Two bosons in a row of four wells, in one dimension

Two bosons (ħ = m = 1) move in the continuum on the whole line, in the potential v(x) = −3/cosh²(x + 3) − 3/cosh²(x + 1) − 3.5/cosh²(x − 1) − 3/cosh²(x − 3). They have the Gaussian repulsion w(r) = exp(−r²). E is the lowest level, and E′ the second level.

Bounds, including those on v, orbital energies and Onsager's cost, are rounded outwards (lower ones down, upper ones up). Gaps come from the printed numbers.

Cutting the line at ±7 with Neumann conditions can only lower E, and v ≥ −0.005 outside. With one or two particles out there, their repulsion dropped and the rest bounded as below, the energy is at least −3.194 − 0.005 = −3.199 or −2 × 0.005 = −0.010. So a lower bound for |x| < 7 holds on the whole line, up to −3.199.

Inside the cuts, orbitals 1 to 4 have energies of at least −3.194, −2.773, −2.396, −2.092. Dropping w gives E ≥ −2 × 3.194 = −6.388.

Onsager: w is positive definite, so the two particles with countercharges 0.1, 0.5, 0.8 and 0.3 at −3, −1, 1 and 3 have energy ≥ 0, self-terms included. In place of their repulsion, v gains 0.1w(|x + 3|) + 0.5w(|x + 1|) + 0.8w(|x − 1|) + 0.3w(|x − 3|), at a cost of ½(2 + 0.1² + 0.5² + 0.8² + 0.3²)w(0) + 0.69w(2) + 0.23w(4) + 0.03w(6) ≤ 1.508. The new levels inside the cuts give E ≥ −2 × 2.622 − 1.508 = −6.752, worse than dropping w.

A preliminary trial state gives E ≤ −6.05. Bazley's inequality w ≥ P[P(w + c)⁻¹P]⁻¹P − c holds for any projection P and shift c > 0. If P keeps the orbital products with energy under the cutoff −6.05 + c, all others stay at or above −6.05, and a finite matrix gives the bound. For the orbitals (1,1) alone, ⟨w⟩ ≈ 0.463 would become 1/1.743 − 0.3 ≈ 0.274 at c = 0.3. The cutoff −5.75 keeps (1,1) and (1,2), where 1/(w + 0.3) ≈ [[1.743, −0.332], [−0.332, 2.246]]. From unrounded entries and orbital energies, H becomes [[−6.096, 0.087], [0.087, −5.808]], which gives −6.121. The final trial state's main configurations in the first eight orbitals have these uncertified weights.
orbitals | energy | in that matrix's lowest state | in the final trial state
(1,1) | −2 × 3.194 = −6.388 | 0.9276 | 0.8007
(1,2) | −3.194 − 2.773 = −5.967 | 0.0724 | 0.1090
(1,3) | −3.194 − 2.396 = −5.590 | left out | 0.0425
(2,2) | −2 × 2.773 = −5.546 | left out | 0.0339
(1,4) | −3.194 − 2.092 = −5.286 | left out | 0.0044
(2,4) | −2.773 − 2.092 = −4.865 | left out | 0.0032
(3,3) | −2 × 2.396 = −4.792 | left out | 0.0025
all others | – | under 0.0005 | 0.0038

Rayleigh–Ritz with walls at ±7 gives upper bounds, and gaps are relative to w's effect, 0.333.
c | cutoff | Neumann states | lower | upper | gap | time
0.3 | −5.75 | 2 | −6.13 | −5.96 | 51% | 50 ms
1 | −5.05 | 6 | −6.066 | −6.040 | 7.8% | 50 ms
3 | −3.05 | 19 | −6.0558 | −6.0532 | 0.78% | 50 ms
5 | −1.05 | 47 | −6.05524 | −6.05493 | 0.093% | 60 ms
10 | 3.95 | 129 | −6.0551741 | −6.0551641 | 0.0030% | 0.14 s
So −6.0551741 ≤ E ≤ −6.0551641. The trial state has ⟨w⟩ ≈ 0.201 and largest natural occupations 1.867, 0.119, 0.012, 0.001, with 0.127, 0.627, 1.026 and 0.220 particles nearest to x = −3, −1, 1 and 3.

The same method encloses the other states.
state | bound without w (inside the cuts) | main orbitals and weight | lower | upper | minus E
second level | −5.967 | (1,2), 77% | −5.723459 | −5.723444 | [0.3317051, 0.3317301]
third level | −5.590 | (1,3), 83% | −5.372853 | −5.372840 | [0.6823111, 0.6823341]

Other repulsions give:
w | E | E′ − E
0.1 exp(−r²) | [−6.34172, −6.34170] | [0.40474, 0.40477]
0.25 exp(−r²) | [−6.27868, −6.27867] | [0.38265, 0.38267]
0.5 exp(−r²) | [−6.18705, −6.18704] | [0.35325, 0.35327]
1.5 exp(−r²) | [−5.97759, −5.97758] | [0.34487, 0.34489]